The zero-point energy of springs on a graph of six sites and seven bonds

Each site has a position x and a momentum p = −i∂/∂x. Enclose the lowest eigenvalue E₀ of
  (a) 2H = Σ pᵢ² + x₁² + 2x₂² + 2x₃² + 2x₄² + 2x₅² + x₆² + 4(x₁ − x₂)² + 4(x₂ − x₃)² + 4(x₂ − x₄)² + 4(x₂ − x₅)² + 4(x₃ − x₅)² + 4(x₄ − x₅)² + 4(x₅ − x₆)²
  (b) 2H = Σ pᵢ² + 4x₁² + x₂² + 4x₃² + 4x₄² + x₅² + 4x₆² + (x₁ − x₂)² + (x₂ − x₃)² + (x₂ − x₄)² + 2(x₂ − x₅)² + (x₃ − x₅)² + (x₄ − x₅)² + (x₅ − x₆)²

Bounds are rounded outwards (lower ones down, upper ones up), and the rounded matrix W has its diagonal lowered where the proof needs it. Percentages come from the rounded numbers as printed.

(a) The potential is xᵀKx/2, with K = [[5, −4, 0, 0, 0, 0], [−4, 18, −4, −4, −4, 0], [0, −4, 10, 0, −4, 0], [0, −4, 0, 10, −4, 0], [0, −4, −4, −4, 18, −4], [0, 0, 0, 0, −4, 5]]. Dropping the springs gives E₀ ≥ 1 + 2√2 ≥ 3.8284, and a product of Gaussians gives E₀ ≤ ½Σ√Kᵢᵢ = 3√2 + √5 + √10 ≤ 9.6410. The exact answer is ½ tr √K, so let W be a rounded, symmetric √K. With A = ∇ + Wx and R = K − W², 2H = A†·A + ΣWᵢᵢ + xᵀRx. If R is diagonally dominant then R ⪰ 0, and ½ tr W is a lower bound. The energy of the state exp(−xᵀWx/2) exceeds that by ¼ tr(RW⁻¹), which is at most (tr R)/(4w) if W ⪰ w > 0.

Keeping only the diagonal and the bonds, take W = [[1.7, −0.7, 0, 0, 0, 0], [−0.7, 3.8, −0.6, −0.6, −0.6, 0], [0, −0.6, 2.5, 0, −0.6, 0], [0, −0.6, 0, 2.5, −0.6, 0], [0, −0.6, −0.6, −0.6, 3.8, −0.7], [0, 0, 0, 0, −0.7, 1.7]].
Then R = [[1.62, −0.15, −0.42, −0.42, −0.42, 0], [−0.15, 1.99, −0.58, −0.58, −0.16, −0.42], [−0.42, −0.58, 3.03, −0.72, −0.58, −0.42], [−0.42, −0.58, −0.72, 3.03, −0.58, −0.42], [−0.42, −0.16, −0.58, −0.58, 1.99, −0.15], [0, −0.42, −0.42, −0.42, −0.15, 1.62]], whose diagonal dominates by 0.21, 0.1, 0.31, 0.31, 0.1, 0.21. So E₀ ≥ 8. Gershgorin's discs give w = 1, and E₀ ≤ 8 + 13.28/(4·1) = 11.32, which does not improve on the earlier upper bound.

Take W = [[2.08, −0.68, −0.1, −0.1, −0.1, −0.04], [−0.68, 4, −0.64, −0.64, −0.62, −0.1], [−0.1, −0.64, 2.98, −0.14, −0.64, −0.1], [−0.1, −0.64, −0.14, 2.98, −0.64, −0.1], [−0.1, −0.62, −0.64, −0.64, 4, −0.68], [−0.04, −0.1, −0.1, −0.1, −0.68, 2.08]].
Then R = [[0.1796, −0.0596, −0.0112, −0.0112, 0.0312, 0.0104], [−0.0596, 0.324, −0.0972, −0.0972, 0.0048, 0.0312], [−0.0112, −0.0972, 0.2608, −0.0048, −0.0972, −0.0112], [−0.0112, −0.0972, −0.0048, 0.2608, −0.0972, −0.0112], [0.0312, 0.0048, −0.0972, −0.0972, 0.324, −0.0596], [0.0104, 0.0312, −0.0112, −0.0112, −0.0596, 0.1796]], whose diagonal dominates by 0.056, 0.034, 0.0392, 0.0392, 0.034, 0.056. So E₀ ≥ 9.06. Gershgorin's discs give w = 1.06, and E₀ ≤ 9.06 + 1.5288/(4·1.06) ≤ 9.4206.

Hence 9.06 ≤ E₀ ≤ 9.4206, a gap of 6.4% of the upper bound on what the springs add (9.4206 − 3.8284 = 5.5922). Numerically (uncertified) E₀ ≈ 9.1826, so the upper bound has 66% of the slack.

(b) Now K = [[5, −1, 0, 0, 0, 0], [−1, 6, −1, −1, −2, 0], [0, −1, 6, 0, −1, 0], [0, −1, 0, 6, −1, 0], [0, −2, −1, −1, 6, −1], [0, 0, 0, 0, −1, 5]]. Without springs, E₀ ≥ 5, and a product of Gaussians gives E₀ ≤ ½Σ√Kᵢᵢ = √5 + 2√6 ≤ 7.1351.

Take W = [[2.1, −0.2, 0, 0, 0, 0], [−0.2, 2.1, −0.2, −0.2, −0.4, 0], [0, −0.2, 2.3, 0, −0.2, 0], [0, −0.2, 0, 2.3, −0.2, 0], [0, −0.4, −0.2, −0.2, 2.1, −0.2], [0, 0, 0, 0, −0.2, 2.1]].
Then R = [[0.55, −0.16, −0.04, −0.04, −0.08, 0], [−0.16, 1.31, −0.2, −0.2, −0.4, −0.08], [−0.04, −0.2, 0.63, −0.08, −0.2, −0.04], [−0.04, −0.2, −0.08, 0.63, −0.2, −0.04], [−0.08, −0.4, −0.2, −0.2, 1.31, −0.16], [0, −0.08, −0.04, −0.04, −0.16, 0.55]], whose diagonal dominates by 0.23, 0.27, 0.07, 0.07, 0.27, 0.23. So E₀ ≥ 6.5. Gershgorin's discs give w = 1.1, and E₀ ≤ 6.5 + 4.98/(4·1.1) = 1679/220 ≤ 7.6319, which does not improve on the earlier upper bound.

Take W = [[2.15, −0.2, 0, 0, 0, 0], [−0.2, 2.25, −0.25, −0.25, −0.45, 0], [0, −0.25, 2.35, 0, −0.25, 0], [0, −0.25, 0, 2.35, −0.25, 0], [0, −0.45, −0.25, −0.25, 2.25, −0.2], [0, 0, 0, 0, −0.2, 2.15]].
Then R = [[0.3375, −0.12, −0.05, −0.05, −0.09, 0], [−0.12, 0.57, 0.0375, 0.0375, −0.1, −0.09], [−0.05, 0.0375, 0.3525, −0.125, 0.0375, −0.05], [−0.05, 0.0375, −0.125, 0.3525, 0.0375, −0.05], [−0.09, −0.1, 0.0375, 0.0375, 0.57, −0.12], [0, −0.09, −0.05, −0.05, −0.12, 0.3375]], whose diagonal dominates by 0.0275, 0.185, 0.0525, 0.0525, 0.185, 0.0275. So E₀ ≥ 6.75. Gershgorin's discs give w = 1.1, and E₀ ≤ 6.75 + 2.52/(4·1.1) = 1611/220 ≤ 7.3228, which does not improve on the earlier upper bound.

Hence 6.75 ≤ E₀ ≤ 7.1351, a gap of 18% of the upper bound on what the springs add (7.1351 − 5 = 2.1351). Numerically E₀ ≈ 7.0283, so the lower bound has 72% of the slack.